Bounds on the spin states of an octahedral d⁵ complex

The cluster has seven orbitals and nine electrons, with model parameters in eV:
- ion A: orbitals xz, yz, xy, z² and x²−y² at ε = −14.6, with z² and x²−y² raised by 2; U = 5, J = 0.8
- ligand L: orbitals z² and x²−y² at ε = 0; no interaction
Each atom has Σ εᵢnᵢ + U Σ nᵢ↑nᵢ↓, plus Kanamori's (U − 5J/2)nᵢnⱼ − 2J Sᵢ·Sⱼ + J(c†ᵢ↑c†ᵢ↓cⱼ↓cⱼ↑ + h.c.) for each pair of its orbitals. The hopping −t Σσ (c†ᵢσ cⱼσ + h.c.) has t = 1.7 for A(z²)–L(z²) and A(x²−y²)–L(x²−y²). Ligand orbitals are named after the d orbitals whose symmetry they share.

E(S) is this finite model's lowest energy with total spin S, measured from −43 eV, the rounded minimum without hopping. Which spin is lowest, and how much of the Hilbert space does a proof need?

Bounds are rounded outwards (lower ones down, upper ones up, after a tiny safety margin that can shift even round values). Unless stated otherwise, differences and percentages come from the printed numbers, and those marked ≤ are rounded up.

Write n(s) for an atom with n electrons and spin s. The atomic multiplets used below are
- A: 5(5/2) at −43; 5(3/2) at −40.354; 5(1/2) at −39.446; 6(2) at −39 and −37; 6(1) at −37.253, −35.8 and −34.560; 6(0) at −35.653; 7(3/2) at −32.4 and −30.4; 7(1/2) at −30
- L: 0 for any filling

Sort the states of spin S into classes by the multiplet on each atom. If a state's parts have lengths xₖ, then ⟨H⟩ ≥ Σ fₖxₖ² − 2Σ τₖₗxₖxₗ, where fₖ is class k's atomic energy and τₖₗ, for l < k, is the norm of the hopping between two classes. So this comparison matrix's lowest eigenvalue bounds E(S) from below. H also conserves the parity of the electron count in each of {A(z²), L(z²)}, {A(x²−y²), L(x²−y²)}, A(xz), A(yz) and A(xy), so each parity sector can have its own matrix, and E(S) is at least the least of their bounds. Numerically a lowest state lies in (even, even, even, even, odd) for S = 1/2, (odd, even, odd, odd, even) for S = 3/2 and (odd, odd, odd, odd, odd) for S = 5/2. There the matrix has 20 classes for S = 1/2, 10 classes for S = 3/2 and three classes for S = 5/2, of which the table lists the main ones.

class | A L | f | τ to earlier rows, S = 1/2 | τ to earlier rows, S = 3/2 | τ to earlier rows, S = 5/2 | x² at the bound, S = 5/2 | true weight
1 | 5(5/2) 4(0) | 0 | no such state | no such state | – | 0.878 | 0.878
2 | 5(3/2) 4(0) | 2.646 | no such state | – | no such state | – | –
3 | 5(1/2) 4(0) | 3.554 | – | no such state | no such state | – | –
4 | 6(2) 3(1/2) | 4 | no such state | 1.87 to 2 | no such state | – | –
5 | 6(1) 3(1/2) | 5.747 | 2.89 to 3 | no such state | no such state | – | –
6 | 6(2) 3(1/2) | 6 | no such state | no such state | 2.40 to 1 | 0.119 | 0.119
7 | 6(1) 3(1/2) | 7.2 | no such state | 1.87 to 2 | no such state | – | –
8 | 6(0) 3(1/2) | 7.347 | 1.67 to 3 | no such state | no such state | – | –
9 | 6(1) 3(1/2) | 8.44 | no such state | 1.22 to 2 | no such state | – | –
10 | 7(3/2) 2(1) | 10.6 | 2.71 to 5 | no such state | no such state | – | –
11 | 7(3/2) 2(0) | 12.6 | no such state | 2.33 to 4, 1.70 to 7, 1.40 to 9 | no such state | – | –
12 | 7(3/2) 2(1) | 12.6 | no such state | 1.04 to 4, 1.74 to 7, 1.05 to 9 | no such state | – | –
13 | 7(1/2) 2(0) | 13 | 2.03 to 5, 1.66 to 8 | no such state | no such state | – | –
14 | 7(1/2) 2(1) | 13 | 0.829 to 5, 2.49 to 8 | no such state | no such state | – | –
the rest | … | … | … | … | … | 0.003 | 0.003

With their entries unrounded, the whole matrices' lowest eigenvalues are at least 0.5258, 0.3563 and −0.8874. Next, keep all states below a cut in f. Alone they give an upper bound. Keeping their coupling to the rest, whose own block is replaced by floors from its comparison matrix, gives a lower bound. For S = 5/2 the cuts keep 1, 1, 7, 11 and 21 of 21 states. The last row is a verified diagonalization, and the others took 1.4 s in all.

method | E(1/2) | E(3/2) | E(5/2)
classes by charge alone | ≥ 0.321 | ≥ −0.183 | ≥ −1.222
classes by multiplet | ≥ 0.381 | ≥ 0.356 | ≥ −0.888
classes by multiplet and parity | ≥ 0.525 | ≥ 0.356 | ≥ −0.888
cut at 1 eV | ≥ 0.525 | ≥ 0.356 | [−0.888, 0.001]
cut at 3 eV | ≥ 0.525 | [0.356, 2.646] | [−0.888, 0.001]
cut at 6 eV | [0.525, 1.563] | [0.356, 1.338] | [−0.888, 0.001]
cut at 10 eV | [0.525, 1.241] | [0.397, 0.804] | [−0.888, −0.844]
cut at 16 eV | [0.620, 0.686] | [0.498, 0.508] | [−0.888, −0.887]
all states | [0.6390, 0.6391] | [0.4985, 0.4986] | [−0.8874, −0.8873]

For S = 5/2 the multiplet bound in the sector shown is tight to 10⁻⁶ eV before rounding. The ground state is a sextet, and the quartet is 1385.8 to 1386.0 meV higher. Given its upper bound, the rows down to classes by charge alone already exclude the other spins shown.

With every hopping scaled, the bound by multiplet and parity and a numerical eigenvector give these brackets.

factor | E(1/2) | E(3/2) | E(5/2) | width/|E(5/2)|
0.25 | [3.2859, 3.2875] | [2.4372, 2.4390] | [−0.05986, −0.05985] | ≤0.02%
0.5 | [2.597, 2.614] | [1.918, 1.937] | [−0.23542, −0.23541] | ≤0.01%
1.5 | [−2.066, −1.772] | [−1.656, −1.266] | [−1.84390, −1.84389] | ≤0.01%
2 | [−4.960, −4.434] | [−3.951, −3.233] | [−3.00558, −3.00557] | ≤0.01%